A one-dimensional cluster ABCD with contact forces

The real line holds one particle A of mass 1, one particle B of mass 1, one particle C of mass 9 and a fixed centre D. H = Σpᵢ²/2mᵢ + Σgᵢⱼδ(xᵢ − xⱼ) over six pairs (ħ = 1), where g(AB) = 0, g(AC) = 2, g(AD) = −4, g(BC) = −1, g(BD) = −3 and g(CD) = −1. Is ABCD stable, and where is the bottom E of its spectrum?

Decimal bounds, including those on the margin of stability, are rounded outwards (lower ones down, upper ones up). Percentages come from the printed bounds.

A pair of reduced mass μ has the cusp exp(−κ|x|), with κ = −μg: κ(AB) = 0 × 1/2 = 0, κ(AC) = −2 × 9/10 = −9/5, κ(AD) = 4 × 1 = 4, κ(BC) = 1 × 9/10 = 9/10, κ(BD) = 3 × 1 = 3 and κ(CD) = 1 × 9 = 9. So AD is bound at −½ × 4 × 4 = −8, BC is bound at −½ × 9/10 × 1 = −9/20, BD is bound at −½ × 3 × 3 = −9/2 and CD is bound at −½ × 9 × 1 = −9/2.

Share each particle's kinetic energy equally among its attractive pairs (one for A, two for B, two for C), which then have reduced masses μ(AD) = 1, μ(BC) = 9/5, μ(BD) = 2 and μ(CD) = 18. Dropping the AC repulsion leaves E ≥ −Σμg²/2 = −269/10 = −26.9000.

Barta: E is at least the least Hψ/ψ of any positive ψ. The product ψ of the six cusps cancels every δ, and decays in each gap at the rate a = Σκ of the pairs spanning it. With vᵢ = −∂ᵢ ln ψ/mᵢ, the twelve orderings up to reflection have
ordering | a | v | Hψ/ψ = −Σ½mv² | probability
ABCD | 11/5, 61/10, 16 | −11/5, −39/10, −11/10, 0 | −1547/100 | 0.0859
ABDC | 11/5, 61/10, 81/10 | −11/5, −39/10, 0, 9/10 | −1367/100 | 0.1698
ACBD | 11/5, 139/10, 16 | −11/5, −13/10, −21/10, 0 | −1223/100 | 0.0377
ACDB | 11/5, 139/10, 39/10 | −11/5, −13/10, 0, 39/10 | −1763/100 | 0.1547
ADBC | 11/5, 51/5, 81/10 | −11/5, 0, 21/10, 9/10 | −827/100 | 0.1015
ADCB | 11/5, 51/5, 39/10 | −11/5, 0, 7/10, 39/10 | −1223/100 | 0.2109
BACD | 39/10, 61/10, 16 | −39/10, −11/5, −11/10, 0 | −1547/100 | 0.0485
BADC | 39/10, 61/10, 81/10 | −39/10, −11/5, 0, 9/10 | −1367/100 | 0.0958
BCAD | 39/10, 51/5, 16 | −39/10, −7/10, −29/5, 0 | −2663/100 | 0.0290
BDAC | 39/10, 139/10, 81/10 | −39/10, 0, 29/5, 9/10 | −2807/100 | 0.0420
CABD | 81/10, 139/10, 16 | −9/10, −29/5, −21/10, 0 | −2267/100 | 0.0102
CBAD | 81/10, 51/5, 16 | −9/10, −21/10, −29/5, 0 | −2267/100 | 0.0140
The least value, in BDAC, proves E ≥ −2807/100 = −28.0700. The probabilities go as 1/Πa, and averaging with their unrounded values gives E ≤ −14.8172.

The v need not be a gradient. Squaring ∂ᵢ + mᵢvᵢ proves E ≥ −max Σ½mv² whenever the separation speeds of two neighbours, before and after their exchange, add up to at least −2g: 0 for AB, −4 for AC, 8 for AD, 2 for BC, 6 for BD and 2 for CD. The centre D keeps v = 0. The optimum rounds to this, with v reversed and negated in mirror images.
ordering | v | Σ½mv²
ABCD | −2.27, −3.94, −1.08, 0 | 15.58705
ABDC | −3.19, −3.67, 0, 0.92 | 15.6313
ACBD | −2.12, −1.53, −2.39, 0 | 15.6373
ACDB | −1.7, −1.3, 0, 3.61 | 15.56605
ADBC | −4.12, 0, 2.33, 0.99 | 15.6121
ADCB | −3.25, 0, 0.7, 4.04 | 15.64705
BACD | −3.63, −1.96, −1.26, 0 | 15.65345
BADC | −3.86, −3.38, 0, 0.74 | 15.6262
BCAD | −2.95, −0.05, −4.75, 0 | 15.64375
BDAC | −3.08, 0, 4.62, 0.22 | 15.6332
CABD | −0.16, −4.75, −2.92, 0 | 15.65965
CBAD | −1.15, −2.05, −3.88, 0 | 15.5797
In ADCB, for instance, AD has 3.25 + 4.75 = 8 with DACB, DC has 0.7 + 1.3 = 2 with ACDB and CB has 3.34 − 1.34 = 2 with ADBC. Hence E ≥ −15.65965.

For an upper bound, let the rate in a gap depend freely on the two groups that it separates: a = 2.7 for A–BCD, 3.7 for B–ACD, 8.1 for C–ABD, 15.5 for D–ABC, 6.4 for AB–CD, 13.2 for AC–BD and 10.4 for AD–BC.
ordering | probability, rounded to sum to 1 | v | Σ½mv² | contacts Σga
ABCD | 0.0781 | −2.7, −3.7, −91/90, 0 | 15.09 | −6.4 − 15.5 = −21.9
ABDC | 0.1494 | −2.7, −3.7, 0, 0.9 | 14.14 | −19.2 − 8.1 = −27.3
ACBD | 0.0379 | −2.7, −7/6, −2.3, 0 | 12.42 | 5.4 − 13.2 − 46.5 = −54.3
ACDB | 0.1586 | −2.7, −7/6, 0, 3.7 | 16.62 | 5.4 − 13.2 − 11.1 = −18.9
ADBC | 0.0920 | −2.7, 0, 2.3, 0.9 | 9.935 | −10.8 − 31.2 − 8.1 = −50.1
ADCB | 0.2013 | −2.7, 0, 67/90, 3.7 | 12.98 | −10.8 − 10.4 − 3.7 = −24.9
BACD | 0.0570 | −3.7, −2.7, −91/90, 0 | 15.09 | 12.8 − 15.5 = −2.7
BADC | 0.1091 | −3.7, −2.7, 0, 0.9 | 14.14 | −25.6 − 8.1 = −33.7
BCAD | 0.0351 | −3.7, −67/90, −5.1, 0 | 22.34 | −3.7 + 20.8 − 62 = −44.9
BDAC | 0.0529 | −3.7, 0, 5.1, 0.9 | 23.50 | −11.1 − 52.8 + 16.2 = −47.7
CABD | 0.0126 | −0.9, −5.1, −2.3, 0 | 19.30 | 16.2 − 46.5 = −30.3
CBAD | 0.0160 | −0.9, −2.3, −5.1, 0 | 19.30 | −8.1 − 62 = −70.1
The unrounded entries give E ≤ −14.9923, and sums of 3, 8 and 24 such functions give −15.0258, −15.0679 and −15.0906 (0.85 s).

Against E ≤ −15.0906, relative gaps are 78% for shared kinetic energy, 86% for Barta and 3.5% for the unrounded v, whose bound is −15.6226 (20 ms). Dropping the AC repulsion lowers that to −19.624. Uncertified, the optimum's multipliers (and the trial state) give probability 0.173 (0.192) to ADCB, 0.132 (0.162) to ACDB and 0.128 (0.144) to ABDC, the trial state's three likeliest orderings, while ⟨δ⟩ is 1.61 (1.57) for AB, 1.03 (1.68) for AC, 3.31 (3.03) for AD, 2.64 (2.75) for BC, 3.44 (3.49) for BD and 7.11 (8.24) for CD.

The same bound on the fragments gives thresholds of −25/2 for C + ABD, at least −11.6332 for A + BCD, at least −9.0605 for B + ACD, −169/20 for AD + BC, −9/2 for AB + CD, −9/2 for AC + BD and at least −0.4501 for D + ABC. So ABCD is stable, by at least 2.5906 and at most 3.1226, against C + ABD.